Chiral 3-state clock chain, with J₁, J₂, J₃, D₁ and D₃

An infinite chain has angles φ that are multiples of 120°. The energy is the sum over i of w = J₁·2cos(φᵢ − φᵢ₋₁) + J₂·2cos(φᵢ − φᵢ₋₂) + J₃·2cos(φᵢ − φᵢ₋₃) + D₁·2cos(φᵢ − φᵢ₋₁ − 120°) + D₃·2cos(φᵢ − φᵢ₋₃ − 120°). Bound the least energy per site, E₀, over all sequences, for (J₁, J₂, J₃, D₁, D₃) = (−6, 5, −4, 2, −3), (−1, −1, 2, −1, −1) and (−2, −2, 2, −1, −2).

Only the turns φᵢ − φᵢ₋₁ matter. Write each as a digit, in units of 120°. A sequence is a walk v → v′ on 9 states, the last two symbols, and w(x) is the cost of appending x. For any function u, u(v′) − u(v) telescopes, so E₀ ≥ min [w + u(v′) − u(v)] over all steps. Any cycle's mean cost is an upper bound, and the best u reaches the minimum mean cycle.

For (−6, 5, −4, 2, −3), no step is cheaper than appending 0 to 12, so E₀ ≥ −12 − 5 − 8 − 2 + 3 = −24. Howard's policy iteration chooses one step p from each state, at first the cheapest. It keeps the best cycle, reroutes the states that miss it, and solves u(v) = w − (cycle mean) + u(v′) along p. The next round takes the steps of least w + u(v′). The table gives each round's p, after rerouting, and its u.

v | w(0) | w(1) | w(2) | p₁ | u₁ | p₂ | u₂
00 | −9 | 3 | 6 | 0 | 0 | 1 | 66/5
01 | −21 | 12 | 9 | 0 | −9 | 0 | 0
02 | −12 | 15 | −3 | 0 | −3 | 2 | 33/5
10 | −6 | 12 | −6 | 0 | 3 | 2 | 54/5
11 | −12 | 0 | 12 | 0 | 0 | 0 | 9
12 | −24 | 18 | 6 | 0 | −15 | 0 | −18/5
20 | 3 | 0 | −3 | 1 | 0 | 1 | 51/5
21 | −24 | 3 | 21 | 0 | −12 | 0 | −3
22 | −21 | 27 | −6 | 0 | −12 | 0 | −3/5

Gaps are relative to the full range of the energy per site, from the minimum to the maximum mean cycle, 297/10.
Round 1: repeating (0) gives E₀ ≤ −9. A worst step, 02 → 22, gives E₀ ≥ −3 − 12 + 3 = −12, a gap of 10%.
Round 2: repeating (02201) gives E₀ ≤ −51/5. Take u = u₂. Then no excess Δ = w + u(v′) − u(v) + 51/5 is negative:

v | u | Δ(0) | Δ(1) | Δ(2)
00 | 66/5 | 6/5 | 0 | 48/5
01 | 0 | 0 | 156/5 | 78/5
02 | 33/5 | 9/5 | 78/5 | 0
10 | 54/5 | 33/5 | 57/5 | 0
11 | 9 | 0 | 51/5 | 48/5
12 | −18/5 | 0 | 144/5 | 96/5
20 | 51/5 | 81/5 | 0 | 18/5
21 | −3 | 0 | 126/5 | 153/5
22 | −3/5 | 0 | 174/5 | 21/5

Δ vanishes along 22 → 20 → 01 → 10 → 02 → 22, which repeats (01022), so E₀ = (J₁ − 5J₂ + J₃ − 2D₁ + 4D₃)/5 = −51/5. No other cycle ties. A cheapest fault, …(01022) 010201022 (01022)…, pays 9/5 on 02 → 20. Now vary D₃ alone. As E₀ is concave, certificates at the crossings and limits (not shown) prove the whole table.

a ground state | E₀ | range
(022) | 2D₃ − 3 | D₃ ≤ −4
(01022) | (4D₃ − 39)/5 | −4 ≤ D₃ ≤ −18/7
(0102) | (−42 − D₃)/4 | −18/7 ≤ D₃ ≤ −2
(0) | −12 − D₃ | D₃ ≥ −2

For (−1, −1, 2, −1, −1), no step is cheaper than appending 0 to 10, so E₀ ≥ −2 − 2 − 2 + 1 − 2 = −7.

v | w(0) | w(1) | w(2) | p₁ | u₁
00 | 2 | −4 | 2 | 1 | 0
01 | −4 | −1 | 5 | 0 | −1
02 | −1 | 2 | −1 | 0 | 5
10 | −7 | −1 | 8 | 0 | −2
11 | −1 | 5 | −4 | 0 | 2
12 | 5 | −7 | 2 | 1 | 1
20 | −4 | 5 | −1 | 0 | 1
21 | 5 | −4 | −1 | 1 | 3
22 | −4 | −4 | 8 | 0 | 2

Round 1: repeating (100) gives E₀ ≤ −5. Take u = u₁. Then no excess Δ = w + u(v′) − u(v) + 5 is negative:

v | u | Δ(0) | Δ(1) | Δ(2)
00 | 0 | 7 | 0 | 12
01 | −1 | 0 | 7 | 12
02 | 5 | 0 | 5 | 1
10 | −2 | 0 | 5 | 20
11 | 2 | 0 | 10 | 0
12 | 1 | 10 | 0 | 8
20 | 1 | 0 | 8 | 8
21 | 3 | 5 | 0 | 2
22 | 2 | 0 | 2 | 13

Δ vanishes along 01 → 10 → 00 → 01, which repeats (001), so E₀ = J₁ − J₃ + 2D₃ = −5. The only other such cycle, (112), shares no state with it, so there is no residual entropy. Now vary D₁ alone.

a ground state | E₀ | range
(1) | 7 + 2D₁ | D₁ ≤ −11
(112) | D₁ − 4 | −11 ≤ D₁ ≤ −1
(001) | −5 | −1 ≤ D₁ ≤ 2
(022) | −3 − D₁ | D₁ ≥ 2

For (−2, −2, 2, −1, −2), no step is cheaper than appending 0 to 10, so E₀ ≥ −4 − 4 − 2 + 1 − 4 = −13.

v | w(0) | w(1) | w(2) | p₁ | u₁
00 | −1 | −4 | 5 | 1 | 0
01 | −7 | 2 | 5 | 0 | −4
02 | −1 | 2 | −1 | 0 | 8
10 | −13 | 2 | 11 | 0 | −5
11 | −1 | 8 | −7 | 0 | 2
12 | 5 | −10 | 5 | 1 | 4
20 | −7 | 8 | −1 | 0 | 1
21 | 5 | −4 | −1 | 1 | 6
22 | −7 | −4 | 11 | 0 | 2

Round 1: repeating (100) gives E₀ ≤ −8. Take u = u₁. Then no excess Δ = w + u(v′) − u(v) + 8 is negative:

v | u | Δ(0) | Δ(1) | Δ(2)
00 | 0 | 7 | 0 | 21
01 | −4 | 0 | 16 | 21
02 | 8 | 0 | 8 | 1
10 | −5 | 0 | 11 | 32
11 | 2 | 0 | 16 | 3
12 | 4 | 10 | 0 | 11
20 | 1 | 0 | 11 | 14
21 | 6 | 2 | 0 | 5
22 | 2 | 0 | 8 | 19

Δ vanishes along 01 → 10 → 00 → 01, which repeats (001), so E₀ = J₁ − J₃ + 2D₃ = −8. No other cycle ties. A cheapest fault, …(001) 0001 (001)…, pays 7 on 00 → 00. Now vary J₂ alone.

a ground state | E₀ | range
(12) | (4J₂ − 3)/2 | J₂ ≤ −7/2
(112) | J₂ − 5 | −7/2 ≤ J₂ ≤ −3
(001) | −8 | −3 ≤ J₂ ≤ 3
(022) | −5 − J₂ | J₂ ≥ 3